Forces and potentials from energy bounds for ¹Ag, ³B₂u and ³B₃u in He₄⁶⁺ (60° rhombus, R = 2 bohr)

Two electrons move in the continuum around fixed nuclei: He(1), He(2), He(3) and He(4) go round a rhombus of side R, whose angle at He(1) is 60°, where R = 2. In atomic units Ĥ = h₁ + h₂ + 1/r₁₂, with h = −∇²/2 − 2/r_He(1) − 2/r_He(2) − 2/r_He(3) − 2/r_He(4). Energies omit the nuclear repulsion, 5·4/2 + 4/3.464 ≈ 11.155. The point group is D2h, with He(1) at (1.73, 0, 0), He(2) at (0, 1.00, 0), He(3) at (−1.73, 0, 0) and He(4) at (0, −1.00, 0). In each of the sectors ¹Ag (totally symmetric), ³B₂u (transforming like y) and ³B₃u (transforming like x), the levels are E₀ ≤ E₁ ≤ …, with each multiplet counted once. What does an enclosure of E₀ prove about the exact state?

Bounds are rounded outwards (lower ones and ρ down, upper ones up), and the factor 2λ + 2c − s is rounded up. Relative widths come from the printed numbers.

Certified lower bounds on the levels of h include −5.371 (1ag), −4.762 (1b₂u), −4.647 (1b₃u), −4.345 (2ag), −2.716 (2b₃u) and −2.480 (2b₂u). Their sums bound the levels of Ĥ, as the repulsion is positive. Bazley's projection, 1/r₁₂ ≥ (Q r₁₂ Q)⁻¹ with Q spanned by the pairs of 20 orbitals, restores part of it:

sector | some low configurations without repulsion | Bazley's E₀ ≥ | Bazley's E₁ ≥
¹Ag | (1ag)² −10.742, 1ag 2ag −9.716, (1b₂u)² −9.524 | −10.025 | −9.199
³B₂u | 1ag 1b₂u −10.133, 1b₂u 2ag −9.107, 1ag 2b₂u −7.851 | −9.601 | −8.631
³B₃u | 1ag 1b₃u −10.018, 1b₃u 2ag −8.992, 1ag 2b₃u −8.087 | −9.544 | −8.625

A normalized ψ of K correlated Gaussians has λ = ⟨Ĥ⟩ and r = (Ĥ − λ)ψ. Even with half its kinetic energy, h is certified to stay above −8.4. So with T the electrons' kinetic energy and any s > 0, Ĥ + c ≥ (T + s)/2 for c = 16.8 + s/2. Given ρ ≤ E₁ and μ ≥ ⟨r|(Ĥ + c)⁻¹|r⟩, the weighted Temple inequality bounds λ − E₀ by ε = μ(ρ + c)/(ρ − λ). Where Bazley's bound on E₀ is closer, ε is the distance to that. The part χ of ψ orthogonal to the exact state lies above ρ and has ⟨χ|Ĥ − E₀|χ⟩ ≤ ε, so ‖χ‖² ≤ b = ε/(ρ − λ) and ⟨χ|T|χ⟩ ≤ τ = 2ε + (2λ + 2c − s)b. By hydrogen's inequality ⟨χ|1/r|χ⟩ ≤ ‖χ‖‖∇χ‖, its 1/r₁₂ is at most √(bτ), and its Σ1/r over both electrons twice that. For an operator A ≥ 0, √⟨A⟩ obeys the triangle inequality, so the exact mean lies between the two values (√⟨ψ|A|ψ⟩ ± √⟨χ|A|χ⟩)², once the larger is divided by 1 − b. Each step is rounded outwards, with μ covering the rounding of λ, and each ± has one more unit in its last digit for the rounding of the root before it.

¹Ag has ρ = −9.199, s = 2 and c = 17.8. Some smaller bases give:

K | λ | μ | ε | b | τ | √(T in ψ) ± √τ | exact T
32 | −10.0000 | 0.00375 | 0.0250 | 0.0313 | 0.476 | 1.735 ± 0.691 | [1.0, 6.1]
64 | −10.00138 | 0.000499 | 0.00535 | 0.00667 | 0.102 | 1.736 ± 0.321 | [2.0, 4.3]
128 | −10.001548 | 4.60×10⁻⁵ | 0.000493 | 0.000615 | 0.00935 | 1.7359 ± 0.0968 | [2.68, 3.37]

At K = 256 (84 s), λ = −10.0015623 and μ = 5.86×10⁻⁶. Rounding up, ε = 0.0000629, b = 0.0000629/0.8025623 = 7.84×10⁻⁵, τ = 2·0.0000629 + 13.60·7.84×10⁻⁵ = 0.00120 and √(bτ) = 0.000307.

A | mean in ψ | its root ± √(bound in χ) | exact mean | relative width
T | 3.01331 | 1.7359 ± 0.0348 | [2.89, 3.14] | 8.3%
1/r₁₂ | 0.65266 | 0.8079 ± 0.0177 | [0.624, 0.682] | 8.9%
Σ1/r_He(1) | 1.31214 | 1.1455 ± 0.0249 | [1.25, 1.37] | 9.1%
Σ1/r_He(2) | 2.10474 | 1.4508 ± 0.0249 | [2.03, 2.18] | 7.1%

³B₂u has ρ = −8.631, s = 5 and c = 19.3. Some smaller bases give:

K | λ | μ | ε | b | τ | √(T in ψ) ± √τ | exact T
32 | −9.5885 | 0.00107 | 0.0120 | 0.0126 | 0.206 | 2.037 ± 0.455 | [2.5, 6.3]
64 | −9.58902 | 0.000121 | 0.00135 | 0.00141 | 0.0231 | 2.037 ± 0.153 | [3.5, 4.9]
128 | −9.589067 | 1.49×10⁻⁵ | 0.000166 | 0.000174 | 0.00285 | 2.0373 ± 0.0535 | [3.93, 4.38]

At K = 256 (100 s), λ = −9.5890730 and μ = 1.77×10⁻⁶. Rounding up, ε = 0.0000198, b = 0.0000198/0.9580730 = 2.07×10⁻⁵, τ = 2·0.0000198 + 14.43·2.07×10⁻⁵ = 0.000339 and √(bτ) = 8.38×10⁻⁵.

A | mean in ψ | its root ± √(bound in χ) | exact mean | relative width
T | 4.15042 | 2.0373 ± 0.0186 | [4.07, 4.23] | 3.9%
1/r₁₂ | 0.530837 | 0.72859 ± 0.00917 | [0.517, 0.545] | 5.3%
Σ1/r_He(1) | 1.11394 | 1.0554 ± 0.0131 | [1.086, 1.142] | 5.0%
Σ1/r_He(2) | 2.45364 | 1.5664 ± 0.0131 | [2.412, 2.495] | 3.4%

³B₃u has ρ = −8.625, s = 5 and c = 19.3. Some smaller bases give:

K | λ | μ | ε | b | τ | √(T in ψ) ± √τ | exact T
32 | −9.5323 | 0.00169 | 0.0117 | 0.0129 | 0.211 | 1.882 ± 0.461 | [2.0, 5.6]
64 | −9.53302 | 0.000193 | 0.00227 | 0.00250 | 0.0409 | 1.883 ± 0.204 | [2.8, 4.4]
128 | −9.533101 | 2.21×10⁻⁵ | 0.000260 | 0.000287 | 0.00470 | 1.8826 ± 0.0687 | [3.29, 3.81]

At K = 256 (74 s), λ = −9.5331096 and μ = 3.15×10⁻⁶. Rounding up, ε = 0.0000371, b = 0.0000371/0.9081096 = 4.09×10⁻⁵, τ = 2·0.0000371 + 14.54·4.09×10⁻⁵ = 0.000669 and √(bτ) = 0.000166.

A | mean in ψ | its root ± √(bound in χ) | exact mean | relative width
T | 3.54408 | 1.8826 ± 0.0260 | [3.44, 3.65] | 5.9%
1/r₁₂ | 0.46560 | 0.6823 ± 0.0130 | [0.447, 0.484] | 7.9%
Σ1/r_He(1) | 1.80708 | 1.3443 ± 0.0184 | [1.758, 1.858] | 5.5%
Σ1/r_He(2) | 1.57862 | 1.2564 ± 0.0184 | [1.532, 1.626] | 6.0%

The total energy E is E₀ ∈ [λ − ε, λ] plus the centres' own [11.1547, 11.1548]. The virial theorem gives the force on a uniform stretch, −R dE/dR = E + ⟨T⟩:

state | E | E + ⟨T⟩ | dE/dR | the frame tends to
¹Ag | [1.1530, 1.1533] | [4.0430, 4.2933] | [−2.15, −2.02] | expand
³B₂u | [1.5656, 1.5658] | [5.6356, 5.7958] | [−2.898, −2.817] | expand
³B₃u | [1.6215, 1.6217] | [5.0615, 5.2717] | [−2.64, −2.53] | expand

The exact means are ordered as follows.
T: ¹Ag < ³B₃u < ³B₂u
1/r₁₂: ³B₃u < ³B₂u < ¹Ag
Σ1/r_He(1): ³B₂u < ¹Ag < ³B₃u
Σ1/r_He(2): ³B₃u < ¹Ag < ³B₂u